¹⁵⁴Hf in the g7/2–d5/2–d3/2–h11/2–s1/2 shell model with a quadrupole force

¹⁵⁴Hf is modelled as 22 protons outside an inert ¹³²Sn core, in the finite basis of the orbits 0g7/2, 1d5/2, 1d3/2, 0h11/2 and 2s1/2 at ε = 0, 1, 2.4, 2.8 and 3 MeV. They interact only through the force −0.015 MeV·(r₁r₂/b²)² P₂(cos θ₁₂) between distinct nucleons, for oscillator orbitals of length b. Bound the ground-state energy E, the lowest of 3,705,316 levels.

Bounds are rounded outwards (lower ones down, upper ones up). Gaps come from the printed numbers, and each set of other percentages is rounded to sum to 100%, counting any unlisted rest.

Some diagonal elements of the interaction V, in MeV:
d3/2–d3/2, J = 0, 2: −0.091, 0.054
d3/2–h11/2, J = 4…7: −0.068, 0.037, 0.064, −0.041
d3/2–s1/2, J = 1, 2: 0.084, 0.017
h11/2–h11/2, J = 0, 2, 4, 6, 8, 10: −0.155, −0.117, −0.042, 0.040, 0.079, 0.009
h11/2–s1/2, J = 5, 6: 0, 0
s1/2–s1/2, J = 0: 0
Between J = 0 pairs in g7/2, d5/2, d3/2, h11/2, s1/2, V ≈ [−0.108, −0.009, −0.098, 0, 0; −0.009, −0.104, −0.032, 0, −0.145; −0.098, −0.032, −0.091, 0, −0.119; 0, 0, 0, −0.155, 0; 0, −0.145, −0.119, 0, 0].

Average over all determinants of (g7/2)⁸ (d5/2)⁶ (d3/2)⁴ (h11/2)⁴. Pair counts times means of the unrounded V are 28·0.0154 for g7/2–g7/2, 48·0.0013 for g7/2–d5/2, 32·0.0174 for g7/2–d3/2, 15·0.0207 for d5/2–d5/2, 24·0.0065 for d5/2–d3/2, 6·0.0302 for d3/2–d3/2 and 6·0.0141 for h11/2–h11/2, with a mean of 0 for the other 72 pairs. With Σε = 26.8, this centroid gives E ≤ 28.59.

H is the sum over 231 pairs of V + (ε₁ + ε₂)/21, whose lowest eigenvalues are at least −0.160 (J = 0⁺), −0.103 (J = 2⁺), −0.074 (J = 2⁺), −0.073 (J = 0⁺), −0.073 (J = 1⁺), −0.054 (J = 4⁺), −0.009 (J = 6⁺), −0.003 (J = 4⁺), 0.011 (J = 3⁺) and 0.018 (J = 2⁺). So E ≥ 231·(−0.160) ≥ −36.96. By Yang's bound one pair state holds at most 22·12/(2·32) = 33/8 pairs, so filling the multiplets gives E ≥ (33/8)·(−0.160) + (165/8)·(−0.103) + (165/8)·(−0.074) + (33/8)·(−0.073) + (99/8)·(−0.073) + (297/8)·(−0.054) + (429/8)·(−0.009) + (297/8)·(−0.003) + (231/8)·0.011 + (99/8)·0.018 ≥ −7.58.

Minimizing ⟨H⟩ over two-body density matrices that obey necessary conditions gives a lower bound. Coupled to good angular momentum, the matrix has 160 entries. D, Q and G require ⟨O†O⟩ ≥ 0 for O = aa, a†a† and a†a, and T1 and T2 require ⟨O†O + OO†⟩ ≥ 0 for a†a†a† and a†a†a, in blocks labelled by the rank and parity of O. Where a row's optimum clearly violates a block not yet imposed, one is named.
conditions | blocks, largest size | E ≥ | gap | violated eigenvalue | time
D | 17, 9 | −36.74 | 15093% | G(1⁺): −37 | 50 ms
DQ | 34, 9 | 21.86 | 1465% | G(1⁺): −4.0 | 0.1 s
DG | 37, 14 | 27.21 | 221% | Q(3⁺): −0.027 | 0.2 s
DQG | 54, 14 | 27.43 | 170% | T2(5/2⁻): −0.34 | 0.2 s
+T1 | 81, 37 | 27.74 | 98% | T2(17/2⁻): −0.098 | 1 s
+T2 | 112, 118 | 27.87 | 67% | – | 17 s
From above, Hartree–Fock (0.3 s) gives 28.16 and seniority 0 (71 states, 90 ms) gives 28.30. So 27.87 ≤ E ≤ 28.16 MeV, with the lower bound from the +T2 row, whose own certificate isn't printed. Gaps to that upper bound are shares of 0.43 MeV, the trial state's gain below the centroid, and include that state's own error.

In the trial state, the DQG certificate's squares make up its gap of 0.73 MeV (G 64%, D 32%, Q 4%). Of its 20 G blocks, these matter most. Listed, from unrounded values, are the lowest eigenvalue at the DQ optimum, the MeV lost if the block is dropped, its squares' value in the trial state, and the main transitions in its leading square (where that is well determined).
block | eigenvalue | loss | value | transitions
(1⁺) | −4.00 | 0.22 | 0.07 | 45% g7/2→g7/2, 21% d5/2→d5/2, 18% d3/2→d5/2
(3⁺) | −4.00 | 0.16 | 0.13 | 89% s1/2→g7/2
(4⁺) | −2.13 | 0.083 | 0.06 | 22% h11/2→h11/2, 20% d3/2→d5/2, 16% s1/2→g7/2
(2⁺) | −4.00 | 0.078 | 0.06 | 47% d3/2→g7/2, 41% s1/2→d5/2
(0⁺) | 0.18 | 0.071 | 0.15 | –
(4⁻) | 0.01 | 0.034 | 0.001 | 51% h11/2→d3/2, 30% h11/2→d5/2, 19% h11/2→g7/2

The orbits' occupations (uncertified), and the number of pairs in the fullest J = 0 state, with I the total spin:
optimum | g7/2 | d5/2 | d3/2 | h11/2 | s1/2 | pairs | ⟨I²⟩
DQ | 7.88 | 5.12 | 2.00 | 6.00 | 1.00 | 27.00 | −1858.5
DQG | 7.99 | 5.88 | 2.40 | 5.49 | 0.26 | 1.64 | 0.2
+T1 | 7.99 | 5.92 | 2.99 | 4.87 | 0.24 | 1.00 | 1.1
+T2 | 7.99 | 5.94 | 2.76 | 5.11 | 0.20 | 1.09 | 0.7
Hartree–Fock | 8.00 | 5.97 | 3.80 | 4.00 | 0.23 | 1.00 | 21.3
seniority 0 | 8.00 | 6.00 | 3.98 | 4.00 | 0.02 | 1.67 | 0

With ⟨H⟩ ≤ 28.16 added, the last rung proves that the lowest state has, on average, 7.80 to 8.00 nucleons in g7/2, 5.59 to 6.00 in d5/2, 1.45 to 4.00 in d3/2, 3.77 to 6.51 in h11/2 and 0.00 to 0.97 in s1/2.